A spin-1 Coulomb problem with spin–orbit coupling along one axis, in a Zeeman field

In effective atomic units, H = ½p² + 0.2S_yp_z − 0.05S_z − 1/r, with spin-1 matrices S. Enclose E, the lowest level with L_z = m = 1 and odd parity under z → −z combined with 2S_z² − 1, in the 3D continuum.

Bounds, including intermediate ones, are rounded outwards (lower ones down, upper ones up), and each ε up to which W ≥ 0 is proved is rounded down. Gaps and percentages come from the printed numbers.

Without the attraction, H₀ has the lowest band ½p² − √((0.2p_z)² + 0.05²). At its minimum the spin lies along the field, and the energy is E₀ = −0.05.

Absorbing the coupling into a matrix gauge field costs at most 0.04/2, so the diamagnetic inequality at m = 1 gives E ≥ −0.125 − 0.02 − 0.05 = −0.195. Giving 0.36p² to the attraction puts its lowest level in this sector, n = 2, at −0.125/0.72. Then the band of H₀ − 0.36p² starts at −0.2²/0.56 − 0.28·0.05²/0.08 ≥ −0.0802. Together, E ≥ −0.2539. From above, the trial function r e^(−λr) with nℓ, spin = 2p, 0 has ⟨H⟩ = 0.5λ² − 0.5λ, and λ = 0.5 gives E ≤ −0.125.

To prove E ≥ ε, show that H − ε has no negative eigenvalue. For a share t of the kinetic energy, write H − ε = [t(p² + λ²)/2 − 1/r] + W. The bracket is diagonal in the Sturmians, which are Coulomb functions with the common exponent λ and ⟨1/r⟩ = 1. Its entries are tλn − 1, with n = radial nodes + ℓ + 1, so only the first few are negative. If W ≥ 0, then W ≥ WP(PWP)⁻¹PW for any projector P (Aronszajn), and with P on a few Sturmians that leaves a finite matrix. For one function φ, with w = ⟨s, Wφ⟩ on each Sturmian s, the determinant changes sign, so that one negative eigenvalue is lifted, if ⟨φ, Wφ⟩ + Σw²/(tλn − 1) < 0. Sturmians left out of a table have w = 0.

Take t = 0.62, λ = 0.6 and ε = −0.179. Then the band of H₀ − 0.31p² starts at −0.2²/0.76 − 0.38·0.05²/0.08 ≥ −0.06451. That is at least ε + tλ²/2 = −0.0674, so W ≥ 0. For the single Sturmian φ with nℓ, spin = 2p, 0, which S_z annihilates,
  Wφ = [0.456/r − 0.001 + 0.2S_yp_z]φ.
The table has each operator's element between s and φ at λ = 1. By scaling, w is their sum with the weights −0.001/0.6 ≈ −0.0016667 and 0.2, plus 0.456 for s = φ.
s (nℓ, spin) | overlap | S_yp_z | w | tλn − 1 | w²/(tλn − 1)
2p, 0 | 2 | 0 | 0.4527 | −0.256 | −0.8005
3p, 0 | −1 | 0 | 0.001667 | 0.116 | 2.4e-5
3d, +1 | 0 | √2/2 | 0.1414 | 0.116 | 0.1724
3d, −1 | 0 | −√2/2 | −0.1414 | 0.116 | 0.1724
The last column and ⟨φ, Wφ⟩ = 0.4527 add up to −0.0030 < 0. That lifts the bracket's only negative entry, so E ≥ −0.179.

Now P takes all Sturmians with n ≤ N. The upper bound is Rayleigh–Ritz's in the same shells, with its own λ, and both are checked in interval arithmetic.
N | functions | λ | t | lower | upper | gap/binding | seconds, given λ
2 | 1 | 0.55 | 0.68 | −0.178 | −0.125 | 0.53 | 0.009
3 | 4 | 0.55 | 0.6 | −0.1548 | −0.1463 | 0.085 | 0.009
4 | 8 | 0.55 | 0.58 | −0.15052 | −0.14974 | 0.0078 | 0.009
6 | 21 | 0.55 | 0.58 | −0.1501492 | −0.1501448 | 4.4e-5 | 0.01
8 | 40 | 0.55 | 0.58 | −0.150147518 | −0.150147500 | 1.8e-7 | 0.01
The binding energy obeys 0.100147500 ≤ E₀ − E ≤ 0.100147518, and relative gaps use its lower end. The earlier lower bounds fall short of the best upper one by 45% (diamagnetic inequality), 104% (shared kinetic energy) and 29% (one-function projection).

Perturbation theory from −1/8 adds −0.02 (ℓ = 2) at second order. Its total, −0.14500, is above the best upper bound by 5.1% of the binding energy.

Keeping only the lowest angular momenta, at N = 6 and the same λ, with t searched afresh:
max ℓ | its weight in ψ at N = 8 (uncertified) | lower | upper
1 | 0.6660 | −0.176 | −0.125
2 | 0.3043 | −0.1545 | −0.1467
3 | 0.0266 | −0.15048 | −0.14978
4 | 0.0029 | −0.150171 | −0.150116

At N = 6 and λ = 0.55, a small t leaves more Sturmians with tλn < 1, and a large t makes W ≥ 0 fail sooner:
t | 1/(tλ) | W ≥ 0 is proved up to ε = | lower
0.06 | 30.3 | −0.0591 | none found
0.1 | 18.2 | −0.0652 | none found
0.3 | 6.06 | −0.0959 | −0.150187
0.58 | 3.13 | −0.1485 | −0.1501492
0.79 | 2.30 | −0.2213 | −0.2214

The best Ritz function's moments (uncertified), with the first trial's in brackets, are ⟨1/r⟩ ≈ 0.233 (0.250), ⟨r⟩ ≈ 5.44 (5.00), ⟨S_yp_z⟩ ≈ −0.215 (0) and ⟨S_z⟩ ≈ 0.238 (0).

Other levels, bounded the same way:
sector | level | lower | upper | level − E ≥ | ≤
m = 0, even parity | 1 | −0.56011 | −0.56010 | −0.40997 | −0.40995
m = 0, odd parity | 1 | −0.52021 | −0.52019 | −0.37007 | −0.37004
m = 1, even parity | 1 | −0.18236 | −0.18235 | −0.03222 | −0.03220

Varying the Zeeman field:
Zeeman field | E₀ | binding at least | at most
0 | −0.02 | 0.12499 | 0.12501
0.025 | −0.02781 | 0.11832 | 0.11833
0.05 | −0.05 | 0.10014 | 0.10015
0.1 | −0.1 | 0.07341 | 0.07342
0.2 | −0.2 | 0.06166 | 0.06167